A particle in a polyiamond of eleven triangles

·· ·· ▲A ·· ▲B ··
·· ▲C ▼D ▲E ▼F ▲G
▲H ▼I ▲J ▼K ·· ··

These equilateral triangles of side 1 are joined along their common edges. Bound the lowest eigenvalue λ₁ of the continuum −∇² with hard walls. Then enclose the next levels.

Bounds are rounded outwards (lower ones down, upper ones up), and the tabulated levels μ are rounded down. Gaps and ratios come from the printed bounds.

The area is 11√3/4, so Faber–Krahn gives λ₁ ≥ 3.814. Along the three lattice directions, chord lengths ℓ are at most (3, 3, 2) in C, D, E and F; (3, 2, 2) in I, J and K; (3, 2, 1) in A, B, G and H. Each chord costs at least π²/ℓ², |∇ψ|² is 2/3 of the three squared derivatives' sum, and no triangle has a smaller Σ1/ℓ² than the first, so λ₁ ≥ (2π²/3)(1/9 + 1/9 + 1/4) ≥ 3.107.

Crouzeix–Raviart functions are linear on each triangle and match only at edge midpoints. Their lowest level μ obeys μu = 16u − 4s, where s sums u over the other edges of an edge's two triangles. By Collatz–Wielandt, the largest s/u for any positive u on the 11 inner edges bounds μ from below:

edge | u | s | s/u ≤
AD | 40 | 48 + 69 = 117 | 2.925
BF | 32 | 63 + 32 = 95 | 2.969
CD | 48 | 40 + 32 + 69 = 141 | 2.938
CI | 32 | 48 + 20 + 27 = 95 | 2.969
DE | 69 | 40 + 48 + 63 + 54 = 205 | 2.972
EF | 63 | 32 + 69 + 54 + 32 = 187 | 2.969
EK | 54 | 69 + 63 + 28 = 160 | 2.963
FG | 32 | 32 + 63 = 95 | 2.969
HI | 20 | 32 + 27 = 59 | 2.950
IJ | 27 | 32 + 20 + 28 = 80 | 2.963
JK | 28 | 54 + 27 = 81 | 2.893

So μ ≥ 16 − 4×205/69 = 284/69, from DE. Liu's bound 1/λ₁ ≤ 1/μ + (0.1893h)² allows for what such functions miss on triangles of side h. With h = 1 it gives λ₁ ≥ 3.586. From above, take a continuous piecewise linear ψ with these values on the lattice with h = 1/2, where dots lie on the wall:

             ·       ·
           ·   ·   ·   ·
         ·   7   ·   3   ·
       ·  13  15   8   3   ·
     ·  12  19  13   ·   ·   ·
   ·   6  12  11   ·
 ·   ·   ·   ·   ·

With Σψ² = 1500 and Σψψ′ = 3030 over neighbouring pairs, λ₁ ≤ 32(4500 − 3030)/(4500 + 3030) ≤ 6.248. On finer meshes, the same two methods give:

h | edges | μ | lower | upper | gap/upper | time
1/2 | 55 | 5.030 | 4.813 | 6.242 | 23% | 10 ms
1/4 | 242 | 5.310 | 5.247 | 5.703 | 8.0% | 20 ms
1/8 | 1012 | 5.408 | 5.391 | 5.546 | 2.8% | 30 ms
1/16 | 4136 | 5.44417 | 5.440 | 5.496 | 1.0% | 0.3 s (also bounding λ₂ to λ₉)

The finest mesh also proves λ₂ ≥ ρ = 10.5. For a normalized trial state u of energy Λ < ρ and a field σ with div σ = −Λu, let η² = ∫|σ − ∇u|². Lehmann–Goerisch gives 1/λ₁ ≤ 1/Λ + ρη²/(Λ²(ρ − Λ)).

degree | triangles | η² | lower | upper Λ | gap/upper | time
2 | 44 | 0.089 | 5.35 | 5.54 | 3.4% | 10 ms
4 | 44 | 0.0212 | 5.436 | 5.4807 | 0.82% | 20 ms
2 | 84, graded | 0.0184 | 5.446 | 5.485 | 0.71% | 20 ms
4 | 124, graded | 0.000105 | 5.46726 | 5.467482 | 0.0041% | 30 ms

With λ₆ ≥ 24.4 and five trial states of degree 4, the matrix form of the same bound gives:

level | Liu, h = 1/16 | lower | upper | upper over λ₁'s
2 | 10.59 | 10.6706 | 10.6717 | 1.95
3 | 14.40 | 14.4605 | 14.4608 | 2.64
4 | 16.32 | 16.3934 | 16.3939 | 3.00
5 | 22.92 | 23.0597 | 23.0693 | 4.22